Is there a complete gap above band 1 of a body-centred tetragonal lattice with space group I4̄?

An atom in the infinite continuum has H = −∇² + V with

V = −2.5 (cos x cos z + cos y cos z) − 1.5 [cos(2x + y) sin z − cos(x − 2y) sin z].

The coordinates are the phases bᵢ·r of the conventional cell's reciprocal basis, so ∇² = ∂x² + ∂y² + 0.75∂z², with energies in units of ħ²b₁²/2m. Reciprocal vectors G = (h, j, l) have integer entries with h + j + l even, and |G|² = h² + j² + 0.75l². Bound Δ = min E₂(k) − max E₁(k), over the whole Brillouin zone of the primitive cell.

Bounds are rounded outwards (lower ones down, upper ones up), and squared distances are rounded up. Percentages and bounds on Δ come from the printed numbers, unless marked “before rounding” or “by slope”.

Term by term V ≥ −(2.5×2 + 1.5×2) = −8, and subdividing the cell proves V ≥ v = −5.01. Treated as separate oscillators (uncertified), the wells give Δ ≈ 2.2.

well at (in units of π) | per primitive cell | V | curvatures κ | quanta √(2κ) | lowest level
(0, 0, 0) | 1 | −5.00 | 2.50, 2.50, 3.75 | 2.24, 2.24, 2.74 | −1.39
(1, 0, 1/2) | 1 | −3.00 | 2.25, 7.50, 7.50 | 2.12, 3.87, 3.87 | 1.93

Symmetry and time reversal leave 1/8 of the zone, a polyhedron with corners Γ = (0, 0, 0), (1/2, 1/2, 0), (1/2, −1/2, 0), (1/2, 1/2, 1/2), (1/2, −1/2, 1/2), (0, 0, 1), (7/8, 1/8, 0), (7/8, −1/8, 0), (1/8, 1/8, 1) and (1/8, −1/8, 1), where |k|² ≤ 25/32. Plane waves up to a cutoff give upper bounds. On the rest H(k) ≥ d(G) = (|G| − |k|max)² − 5.01. If every d exceeds 0, subtracting Σ V|G⟩⟨G|V/(d) over them (Schur) gives a lower matrix, whose levels below 0 are lower bounds at every k. Where a coarse search puts the edges, the two matrices give:

G² up to | waves | least d | E₁ at (0, 0, 1) | E₂ at (1/2, 1/2, 0)
5 | 27 | (√5.75 − 0.884)² − 5.01 ≈ −2.7 | ≤ −1.53, no lower bound | ≤ 0.12, no lower bound
8 | 63 | (√9.75 − 0.884)² − 5.01 ≈ 0.0009 | [−932.44, −1.75] | [−934.46, −0.33]
14 | 145 | (√15.75 − 0.884)² − 5.01 ≈ 4.5 | [−1.824, −1.807] | [−0.419, −0.407]
23.75 | 305 | (√25.75 − 0.884)² − 5.01 ≈ 12.5 | [−1.81381, −1.81361] | [−0.41299, −0.41246]

With 305 waves, the symmetry points and corners show that Δ ≤ −0.41 + 1.82 = 1.41:

k | levels for V = 0 | E₁ | E₂
Γ | 0, 7/4 (×8) | [−1.87, −1.86] | [−0.14, −0.13]
(1/2, 0, 1/2) | 7/16 (×2) | [−1.84, −1.83] | [−0.35, −0.34]
(1/2, 1/2, 0) | 1/2 (×2) | [−1.83, −1.82] | [−0.42, −0.41]
(1/2, 1/2, 1/2) | 11/16 (×4) | [−1.83, −1.82] | [−0.35, −0.34]
(0, 0, 1) | 3/4 (×2) | [−1.82, −1.81] | [−0.27, −0.26]
(7/8, 1/8, 0) | 25/32 (×4) | [−1.82, −1.81] | [−0.30, −0.29]

In between, use that H(k) − |k|² is affine in k. Cut the domain into seven cells and freeze the lowest state of each centre. Its energy is at least E₁ and convex in k, so the corners prove E₁ ≤ −1.43:

corners (worst 6 cells) | top Ritz value there
Γ, (0, 0, 1), (1/8, 1/8, 1), (1/8, −1/8, 1) | −1.43, −1.75, −1.74, −1.74
Γ, (1/2, 1/2, 1/2), (1/2, −1/2, 1/2), (1/8, −1/8, 1) | −1.59, −1.50, −1.56, −1.59
Γ, (1/2, 1/2, 1/2), (1/2, −1/2, 1/2), (7/8, −1/8, 0) | −1.59, −1.50, −1.56, −1.59
Γ, (1/2, 1/2, 1/2), (1/8, 1/8, 1), (1/8, −1/8, 1) | −1.51, −1.58, −1.69, −1.63
Γ, (1/2, 1/2, 1/2), (7/8, 1/8, 0), (7/8, −1/8, 0) | −1.51, −1.57, −1.69, −1.63
Γ, (1/2, 1/2, 0), (1/2, 1/2, 1/2), (7/8, 1/8, 0) | −1.54, −1.76, −1.66, −1.61

For E₂, cut the domain afresh, and in each cell add to the lower matrix a large multiple of the projector on the centre's lowest state. That has rank one, so the least eigenvalue μ is still at most E₂. For any point c, μ − |k − c|² is concave in k, so its least value at the corners bounds the whole cell. With rounded entries this gives E₂ ≥ −0.81:

corners (worst 6 cells) | μ there | c | squared distance to c | least difference
Γ, (1/2, 1/2, 1/2), (1/2, −1/2, 1/2), (1/8, −1/8, 1) | −0.25, −0.56, −0.53, −0.38 | (0.5, 0.02, 0.5) | 0.44, 0.24, 0.28, 0.35 | −0.81
Γ, (1/2, 1/2, 1/2), (1/2, −1/2, 1/2), (7/8, −1/8, 0) | −0.33, −0.55, −0.50, −0.46 | (0.52, 0.03, 0.47) | 0.44, 0.23, 0.29, 0.32 | −0.79
Γ, (1/2, 1/2, 1/2), (7/8, 1/8, 0), (7/8, −1/8, 0) | −0.40, −0.46, −0.38, −0.44 | (0.49, 0.13, 0.17) | 0.28, 0.22, 0.17, 0.24 | −0.68
Γ, (1/2, 1/2, 1/2), (1/8, 1/8, 1), (1/8, −1/8, 1) | −0.25, −0.50, −0.31, −0.38 | (0.29, 0.2, 0.59) | 0.39, 0.15, 0.16, 0.26 | −0.65
Γ, (1/2, 1/2, 0), (1/2, 1/2, 1/2), (7/8, 1/8, 0) | −0.38, −0.45, −0.39, −0.43 | (0.45, 0.16, 0.11) | 0.24, 0.13, 0.24, 0.20 | −0.63
Γ, (1/2, −1/2, 0), (1/2, −1/2, 1/2), (7/8, −1/8, 0) | −0.38, −0.45, −0.39, −0.43 | (0.45, −0.16, 0.11) | 0.24, 0.13, 0.24, 0.20 | −0.63

Conversely, E₁ ≥ −1.81381 at (0, 0, 1) and E₂ ≤ −0.41246 at (1/2, 1/2, 0), so Δ ≤ 1.40135. The slack is the distance to that, as a share of its size. Now bisect the worst cell repeatedly, each half keeping its parent's bound if that is better. Here the corner values and distances aren't rounded. For comparison, the last column uses only that √(E + 5.01) has slope at most 1 in k, with at least as many cells.

cells | max E₁ ≤ | min E₂ ≥ | Δ ≥ | slack | time | Δ ≥, by slope
7 + 7 | −1.43 | −0.80 | 0.63 | 55% | 1.2 s | −3.62
40 + 40 | −1.66 | −0.52 | 1.14 | 19% | 10 s | −1.73
200 + 200 | −1.777 | −0.415 | 1.362 | 2.8% | 59 s | −0.31
800 + 200 | −1.8075 | −0.4142 | 1.3933 | 0.57% | 80 s | 0.42

So 1.3933 ≤ Δ ≤ 1.40135, and the gap is complete. Before rounding, the cutoff's uncertainty in the two levels behind the upper bound makes up 9.0% of this interval. The cells that could still hold the edges are too spread out to locate them. The oscillator estimate is about 1.6 times the gap.

The same proof at other depths gives:

V scaled by | max E₁ | min E₂ | Δ
0.25 | [0.34, 0.37] | [0.44, 0.45] | [0.07, 0.11]
0.5 | [−0.29, −0.26] | [0.29, 0.30] | [0.55, 0.59]
0.75 | [−1.02, −0.98] | [0.00, 0.01] | [0.98, 1.03]
1 | [−1.81381, −1.8075] | [−0.4142, −0.41246] | [1.3933, 1.40135]